Order of two Bloch levels at Γ in a simple cubic lattice with space group Pn3̄n

A particle in the infinite continuum has H = −∇² + V, with

V = −0.2 C₁ − 0.5 C₂ − 0.1 C₃
C₁ = cos(x + y) − cos(x − y) + cyclic
C₂ = cos 2x sin y sin z + cyclic
C₃ = sin 4x sin 2y cos z − sin 4x cos y sin 2z + cyclic

Lengths are in units of a/2π and energies of (2πħ/a)²/2m, for a cube of side a. Reciprocal vectors G = (h, j, l) have integer entries, and |G|² = h² + j² + l².

At Bloch vector k = (0, 0, 0), sector A is odd under (x, y, z) → (−y, −x, z + π), (−x, y + π, z + π) and (z + π, y + π, x + π). Sector B is even under (−y, −x, z + π), (−z, y + π, −x) and (x + π, y + π, −z). Bound their lowest levels, E_A and E_B, and Δ = E_B − E_A. “+ cyclic” adds the two images, under x → y → z → x, of all the terms before it in its sum.

Bounds are rounded outwards (lower ones down, upper ones up), and each term in a sum's upper bound is rounded up. Percentages, and bounds on Δ for this V, come from the printed numbers.

Term by term V ≥ −(0.2×6 + 0.5×3 + 0.1×6) = −3.3, and subdividing the cell proves V ≥ v = −0.911.

Sector A has symmetrized waves of kinetic energy 1, 3, 5, …, of which eight are needed.

function | kinetic energy t | mean square
f₁ = sin x + sin y + sin z | 1 | 3/2
f₂ = sin x sin y sin z | 3 | 1/8
f₃ = cos 2x sin y + cos 2x sin z + cyclic | 5 | 3/2
f₄ = cos 2x cos 2y sin z + cyclic | 9 | 3/8
f₅ = sin 3x sin y sin z + cyclic | 11 | 3/8
f₆ = cos 3x sin 2y cos z − cos 3x cos y sin 2z + cyclic | 14 | 3/4
f₇ = sin 4x cos 3y cos z − sin 4x cos y cos 3z + cyclic | 26 | 3/4
f₈ = cos 5x sin 2y cos z − cos 5x cos y sin 2z + cyclic | 30 | 3/4

C₁f₁ = −2 f₁ − 6 f₂ + f₃
C₂f₁ = −(3/2) f₂ + (1/2) f₃ − f₄ + (1/2) f₅
C₃f₁ = (1/2) f₆ − (1/2) f₇ − (1/2) f₈
Vf₁ = 0.4 f₁ + 1.95 f₂ − 0.45 f₃ + 0.5 f₄ − 0.25 f₅ − 0.05 f₆ + 0.05 f₇ + 0.05 f₈

So f₁ has energy θ = 1 + 0.4 = 1.4, and squared couplings (after normalization) w₂ = 1.95²/12 = 0.316875, w₃ = 0.45² = 0.2025, w₄ = 0.5²/4 = 0.0625, w₅ = 0.25²/4 = 0.015625, w₆ = 0.05²/2 = 0.00125, w₇ = 0.05²/2 = 0.00125 and w₈ = 0.05²/2 = 0.00125. Orthogonal to f₁, H ≥ t + v ≥ 3 − 0.911 = 2.089. By the Schur complement, any E below 2.089 with Σ w/(t + v − E) ≤ θ − E is a lower bound. At E = 1.02 the sum is 0.316875/1.069 + 0.2025/3.069 + 0.0625/7.069 + 0.015625/9.069 + 0.00125/12.069 + 0.00125/24.069 + 0.00125/28.069 ≤ 0.297 + 0.066 + 0.009 + 0.002 + 0.001 + 0.001 + 0.001 = 0.377, and θ − E = 0.38, so E_A ≥ 1.02. Temple's inequality, with variance Σw = 0.60125 and the second level at least 2.089, gives 1.4 − 0.60125/0.689 ≥ 0.52. V averages 0 in f₂, so f₁ + u f₂ has energy (1.4 + 0.325 u + 0.25 u²)/(1 + (1/12) u²), and u = −1.1 gives E_A ≤ 1.23.

Sector B starts at t = 0, 2, 4, …, of which four are needed.

function | t | mean square
g₁ = 1 | 0 | 1
g₂ = cos(x + y) − cos(x − y) + cyclic | 2 | 3
g₃ = cos 2x sin y sin z + cyclic | 6 | 3/8
g₄ = sin 4x sin 2y cos z − sin 4x cos y sin 2z + cyclic | 21 | 3/4

C₁g₁ = g₂
C₂g₁ = g₃
C₃g₁ = g₄
Vg₁ = −0.2 g₂ − 0.5 g₃ − 0.1 g₄

Here θ = 0, and w₂ = 0.2²×3 = 0.12, w₃ = 0.5²×(3/8) = 0.09375 and w₄ = 0.1²×(3/4) = 0.0075. E must stay below 2 − 0.911 = 1.089. At E = −0.12 the sum is 0.12/1.209 + 0.09375/5.209 + 0.0075/20.209 ≤ 0.100 + 0.018 + 0.001 = 0.119, and θ − E = 0.12, so E_B ≥ −0.12. Temple's inequality, with variance Σw = 0.22125, gives 0 − 0.22125/1.089 ≥ −0.21. V averages 0.65 in g₂, so g₁ + u g₂ has energy (−1.2 u + 7.95 u²)/(1 + 3 u²), and u = 0.074 gives E_B ≤ −0.04.

So far −1.35 ≤ Δ ≤ −1.06, which already puts B lower. Now let P project on a sector's n functions of least kinetic energy, listed above or not. Ritz's upper bound ignores the rest. Schur's lower bound keeps the couplings to them, but lowers V to −0.911 among them. Aronszajn's lowers W = V + 0.911 ≥ 0 to WP(PWP)⁻¹PW, and also bounds the second level, which Temple's inequality needs.

sector | n | Ritz (upper) | Schur | Aronszajn | Temple | (upper − best lower)/splitting | time
A | 1 | 1.40 | 1.02 | 1.09 | 0.86 | 25% | 4 ms
A | 3 | 1.2055 | 1.1999 | 1.2000 | 1.1796 | 0.44% | 4 ms
A | 7 | 1.20090 | 1.20047 | 1.20047 | 1.19684 | 0.034% | 4 ms
A | 17 | 1.200566 | 1.200496 | 1.200496 | 1.199479 | 0.0056% | 6 ms
A | 38 | 1.20049865 | 1.20049862 | 1.20049862 | 1.20049808 | 2.4×10⁻⁶% | 10 ms
B | 1 | 0.00 | −0.12 | −0.11 | −0.17 | 8.8% | 4 ms
B | 3 | −0.045 | −0.059 | −0.058 | −0.075 | 1.0% | 4 ms
B | 7 | −0.05601 | −0.05645 | −0.05645 | −0.05931 | 0.035% | 4 ms
B | 17 | −0.05642440 | −0.05642496 | −0.05642496 | −0.05643137 | 4.5×10⁻⁵% | 6 ms

Hence −1.25692361 ≤ Δ ≤ −1.25692302, and B is lower. Among all the levels at this k (uncertified), E_A is band 7 and E_B is band 1.

First-order perturbation theory gives Δ = −1.4. Second order gives 1.4 − 0.316875/2 − 0.2025/4 − 0.0625/8 − 0.015625/10 − 0.00125/13 − 0.00125/25 − 0.00125/29 ≈ 1.1814 for A, which is provably too low, by about 1.5% of |Δ|. For B it gives 0 − 0.12/2 − 0.09375/6 − 0.0075/21 ≈ −0.0760, which is provably too low, by about 1.6% of |Δ|.

With λV in place of V, the two unrounded second-order sums predict Δ ≈ −1 − 0.4 λ + 0.1426 λ².

λ | predicted | certified Δ
−1 | −0.457 | [−0.496, −0.495]
0.25 | −1.09 | [−1.10, −1.09]
0.5 | −1.16 | [−1.17, −1.16]
1 | −1.26 | [−1.26, −1.25]
2 | −1.23 | [−1.29, −1.28]
4 | −0.318 | [−1.04, −1.03]